Extended Bose–Hubbard model on the body-centred cubic lattice at fixed chemical potential: moment bootstrap

Each site of the infinite body-centred cubic lattice holds any number of bosons, n = b†b. A site has 8 neighbours.
H = −Σ_⟨ij⟩ (b_i†b_j + h.c.) + 2 Σ_⟨ij⟩ n_i n_j + 10 Σ n_i(n_i − 1) − 36 Σ n_i.
Bound e, the lowest energy per site over all particle numbers.

Bounds and proved ranges are rounded outwards (lower ends down, upper ends up). Gaps come from the rounded bounds.

For a first lower bound, dropping (b_i − b_j)†(b_i − b_j) ≥ 0 and n_i n_j ≥ 0 from every bond leaves 10n(n − 1) − 44n on each site. For n = 0, 1, 2, … this convex function starts 0, −44, −68, −72, −56, −20, so e ≥ −72.

Trial states give the upper bounds −33.15 from a mean-field product with ⟨n⟩ = 1.40 and |⟨b⟩| = 1.03; −33.26 from a product of clusters of 4 sites.

The bootstrap works with the moments of a large periodic lattice's ground state, which stays a ground state when averaged over the space group, complex conjugation and the global phase. Let 1 be a neighbour of site 0, and average over the choices. Then
e = −36⟨n⟩ + 10⟨b†²b²⟩ − 8⟨b₀†b₁⟩ + 8⟨n₀n₁⟩.
Minimizing this under constraints that the ground state obeys gives a lower bound. For any operators O, the matrix ⟨O†O′⟩ is positive (positivity), and ⟨[H, O]⟩ = 0 (stationarity). As no O can lower the energy, the matrix G(O, O′) = ½⟨O†[H, O′] + O′†[H, O]⟩ is positive too (stability). For example,
G(b, b) = 36⟨n⟩ − 20⟨b†²b²⟩ + 8⟨b₀†b₁⟩ − 16⟨n₀n₁⟩
G(b†, b†) = −36 + 20⟨n⟩ + 20⟨b†²b²⟩ − 8⟨b₀†b₁⟩ + 16⟨n₀n₁⟩
G(n, n) = 8⟨b₀†b₁⟩
G(b², b²) = 52⟨b†²b²⟩ − 40⟨b†³b³⟩ + 16⟨b₀†²b₀b₁⟩ − 32⟨b₀†²b₁†b₀²b₁⟩
G(b†b², b†b²) = 16⟨b†²b²⟩ − 24⟨b†³b³⟩ − 20⟨b†⁴b⁴⟩ + 16⟨b₀†²b₀b₁⟩ − 16⟨b₀†²b₁†b₀²b₁⟩ + 8⟨b₀†³b₀²b₁⟩ − 16⟨b₀†³b₁†b₀³b₁⟩
G(b†², b†²) = −104 + 96⟨n⟩ + 188⟨b†²b²⟩ + 40⟨b†³b³⟩ − 32⟨b₀†b₁⟩ + 128⟨n₀n₁⟩ − 16⟨b₀†²b₀b₁⟩ + 32⟨b₀†²b₁†b₀²b₁⟩
G(b, b†b²) = 16⟨b†²b²⟩ − 20⟨b†³b³⟩ + 8⟨b₀†²b₀b₁⟩ − 16⟨b₀†²b₁†b₀²b₁⟩

The first rung is positivity for the operators 1, b₀², b₀³, and b, b† and n on site 0 and its 8 neighbours. Later rungs add stationarity and stability, which grow with the moments in use, and these groups of operators with their adjoints (not counting any that the first rung has):
hops (16 operators): b_i†b_j, n_j on bonds at site 0
cubics (82 operators): b_i, n_i b_i, n_i b_j, b_i†b_j² on the hops' bonds
pairs (33 operators): b_i², b_i b_j there
quartics (49 operators): b_i†²b_i², b_i†²b_i b_j, n_i n_j there
integers: ⟨O†(n₀ − m)(n₀ − m − 1)O′⟩ is positive, for m = 0…3 and O of degree 2 or less
Each dual certificate is checked in interval arithmetic. Its residual is controlled by a priori bounds ⟨b†ᵏbᵏ⟩ ≤ 3.2, 7.1, 13, 18, … for k = 1, 2, …, which follow from G(bᵏ, bᵏ) ≥ 0.

Each row keeps the earlier constraints. Where there was a choice, the first column shows the gap that each candidate would leave, and the best was taken. Gaps to −33.26 are relative to the size of the best trial state's hopping energy, which is 8.54.
gap if added | added | moments | largest matrix | e ≥ | gap | seconds (other candidates excluded)
– | first rung | 11 | 10 | −40.51 | 85% | 0.03
– | stationarity and stability | 30 | 10 | −40.51 | 85% | 0.03
hops 21%, cubics 51%, pairs 85%, quartics 79%, integers 79% | hops | 124 | 26 | −35.07 | 21% | 0.1
cubics 16%, pairs 17%, quartics 14%, integers 21% | quartics | 291 | 75 | −34.42 | 14% | 0.7
cubics 12%, pairs 13%, integers 13% | cubics | 930 | 75 | −34.29 | 12% | 6
pairs 12%, integers 12% | integers | 930 | 75 | −34.27 | 12% | 7
– | pairs | 930 | 75 | −34.26 | 12% | 7
The last rung has 34 stationarity equations. Its gap is 18% without hops, 17% without stability, 14% without quartics, 13% without cubics and still 12% without any one of integers, stationarity or pairs.

Some optimal moments of the first and last rungs follow. They are uncertified, and quantities at an optimum use their unrounded values. Extremizing a moment on the last rung, with the energy held below the best trial state's, proves a range for it. A dash marks a first-rung moment that isn't in e, or a range that wasn't calculated.
moment | first rung | last rung | proved range
⟨n⟩ | 1.50 | 1.42 | 1.27 to 1.54
⟨b†²b²⟩ | 0.75 | 1.05 | 0.69 to 1.44
⟨b₀†b₁⟩ | 1.50 | 1.13 | 0.77 to 1.23
⟨n₀n₁⟩ | 2.250 | 1.942 | –
⟨b†³b³⟩ | – | 0.298 | –
At the last optimum, G(b, b†b²)² ≤ G(b, b) G(b†b², b†b²) reads 0.885² ≤ 8.26 × 4.32. The density is strictly between 1 and 2, which excludes a Mott insulator of integer filling. In all, −34.26 ≤ e ≤ −33.26. Fitted to the last rung's moments, the operator A ≈ b₀ + 0.13n₀b₀ − 0.27 Σ_j b_j + 0.093n₀ Σ_j b_j + 0.009 Σ_j n_j b_j has ⟨A†A⟩ = 0.062 before rounding, against 1.4 for its first term alone, so its square is a nearly tight constraint.

With stationarity, stability, hops, quartics and cubics added, at other chemical potentials:
coefficient of Σ n | e ≥ | trial state's e | ⟨n⟩
−26 | −21.53 | −20.61 | 0.98 to 1.26
−31 | −27.55 | −26.58 | 1.12 to 1.40
−41 | −41.73 | −40.65 | 1.41 to 1.68
−46 | −49.89 | −48.76 | 1.56 to 1.82